A dilute three-dimensional Bose gas with three repulsive steps

Spinless bosons fill space, with ħ = mass = 1 and a pair potential v(r) that is 36 up to r = 0.1, 9 up to r = 0.8, 2.25 up to r = 1 and 0 beyond. We bound the ground-state energy per particle, e, in the thermodynamic limit, at the densities n = 0.0001, n = 2×10⁻⁸, n = 10⁻¹¹ and n = 2×10⁻¹⁷.

Bounds on e are rounded outwards (lower ones down, upper ones up), and the gaps between them come from the printed numbers. Each k² is rounded down.

Solve ∇²f = vf outwards, with sinh(κr)/r and cosh(κr)/r, κ = √v: κ = 6 gives f′/f = 1.172 at r = 0.1, κ = 3 gives f′/f = 1.802 at r = 0.8 and κ = 1.5 gives f′/f = 1.1907 at r = 1. Matching 1 − a/r gives the scattering length a = 1.1907/2.1907 = 0.54352. Energies marked * are in units of the dilute limit, 2πna. The mean field would give e* ≤ 3.516.

Dyson's lemma. If −∇²f + vf = k²f has f > 0 and f′ ≥ 0 up to R, then integrating along rays in the other particles' Voronoi cells gives H ≥ k²X/2, where X counts the particles with a neighbour within R. The others form a packing, so their share is at most √2/(nR³) (Hales), and e ≥ k²(1 − share)/2.

From above, take such an f with f′(b) just above 0, scaled to 1 from b on. Its product over pairs has e = (n/2)∫g(v − ½∇²ln f) (Jackson–Feenberg). The bracket is nonnegative, and as f ≤ 1 the pair distribution obeys g ≤ f²/(1 − h)², with h = n∫(1 − f²). So e ≤ e₂/(1 − h)², where e₂ = (n/2)∫(f′² + vf²).

Quantity | n = 0.0001 | n = 2×10⁻⁸ | n = 10⁻¹¹ | n = 2×10⁻¹⁷
na³ | 0.0000161 | 3.21×10⁻⁹ | 1.61×10⁻¹² | 3.21×10⁻¹⁸
R | 30 | 530 | 7000 | 550000
k² | 0.0000624 | 1.09×10⁻⁸ | 4.75×10⁻¹² | 9.8×10⁻¹⁸
packed share | 0.5238 | 0.475 | 0.412 | 0.425
e* ≥ | 0.0435 | 0.0418 | 0.0408 | 0.0412
b | 10 | 200 | 2000 | 200000
h | 0.0141 | 0.00110 | 0.0000548 | 1.10×10⁻⁶
e₂* | 1.0690 | 1.00327 | 1.0003 | 1.0000
e* ≤ | 1.0998 | 1.0055 | 1.0005 | 1.0001

Cells (Lieb–Yngvason). In Neumann cells of side ℓ, keep a share η of the kinetic energy, with gap Δ = ηπ²/(2ℓ²), and turn the rest into UX, with U = (1 − η)k²/2. In the constant state |0⟩ of p particles, let q be the chance that a pair is within R, and q₀ ≤ 1 its value without walls. Then ⟨X⟩ ≥ x = p(q/q₀)(1 − (1 − q₀)^(p−1)), and counting pairs gives ⟨X²⟩/⟨X⟩ ≤ w = min(p, p(p − 1)q[2 + (p − 2)(4q₀ + (p − 3)q)]/x). Since X ≥ X|0⟩⟨0|X/⟨X⟩, the cell's energy Eₚ is at least the smaller root of E² − (Δ + Uw)E + ΔUx, and E₁ = 0. If Eₚ ≥ μp − c up to a p at which Eₚ ≥ μp, superadditivity extends that to all p, and e ≥ μ − c/(nℓ³). The tables show a few p, and their x, w and Eₚ* use unrounded inputs.

n = 0.0001: ℓ = 28, R = 12, k² = 0.00102 and η = 0.32 give Δ* = 5.90, U* = 1.02 and q = 0.1929. Take μ* = 0.29575.
p | 2 | 4 | 6
x | 0.3857 | 1.635 | 3.035
w | 2.000 | 4.000 | 6.000
Eₚ* | 0.30293 | 1.1061 | 1.7800
Eₚ* − μ*p | −0.28857 | −0.0769 | 0.0055
The worst of all p ≤ 6 is p = 1, so e* ≥ 0.29575 − 0.29575/2.1952, which certifies 0.161.

n = 2×10⁻⁸: ℓ = 670, R = 130, k² = 7.47×10⁻⁷ and η = 0.25 give Δ* = 40.2, U* = 4.10 and q = 0.02435. Take μ* = 0.6955.
p | 2 | 5 | 11 | 16
x | 0.04870 | 0.4651 | 2.338 | 4.744
w | 2.000 | 2.632 | 5.561 | 10.03
Eₚ* | 0.1665 | 1.551 | 6.869 | 11.15
Eₚ* − μ*p | −1.2245 | −1.9265 | −0.7815 | 0.022
The worst of all p ≤ 16 is p = 5, so e* ≥ 0.6955 − 1.9265/6.01526, which certifies 0.375.

n = 10⁻¹¹: ℓ = 12000, R = 1400, k² = 5.94×10⁻¹⁰ and η = 0.13 give Δ* = 130, U* = 7.57 and q = 0.005813. Take μ* = 1.098.
p | 2 | 8 | 16 | 31 | 46
x | 0.01163 | 0.3191 | 1.332 | 4.915 | 10.43
w | 2.000 | 2.381 | 3.593 | 8.239 | 16.35
Eₚ* | 0.07886 | 2.153 | 8.835 | 29.76 | 50.56
Eₚ* − μ*p | −2.11714 | −6.631 | −8.733 | −4.278 | 0.052
The worst of all p ≤ 46 is p = 16, so e* ≥ 1.098 − 8.733/17.28, which certifies 0.592.

n = 2×10⁻¹⁷: ℓ = 1.5×10⁶, R = 77000, k² = 3.57×10⁻¹⁵ and η = 0.045 give Δ* = 1450, U* = 25.0 and q = 0.0005345. Take μ* = 1.684.
p | 2 | 34 | 68 | 175 | 281
x | 0.001069 | 0.5943 | 2.390 | 15.50 | 38.90
w | 2.000 | 2.626 | 4.526 | 19.21 | 47.66
Eₚ* | 0.02579 | 14.32 | 57.44 | 356.6 | 740.7
Eₚ* − μ*p | −3.34221 | −42.936 | −57.072 | 61.9 | 267.496
The worst of all p ≤ 281 is p = 68, so e* ≥ 1.684 − 57.072/67.5, which certifies 0.838.

Result | n = 0.0001 | n = 2×10⁻⁸ | n = 10⁻¹¹ | n = 2×10⁻¹⁷
e* ≥, cells reoptimized for Temple's Ux(Δ − Uw)/(Δ − Ux) | 0.139 | 0.334 | 0.583 | 0.837
best gap/upper bound | 85% | 63% | 41% | 16%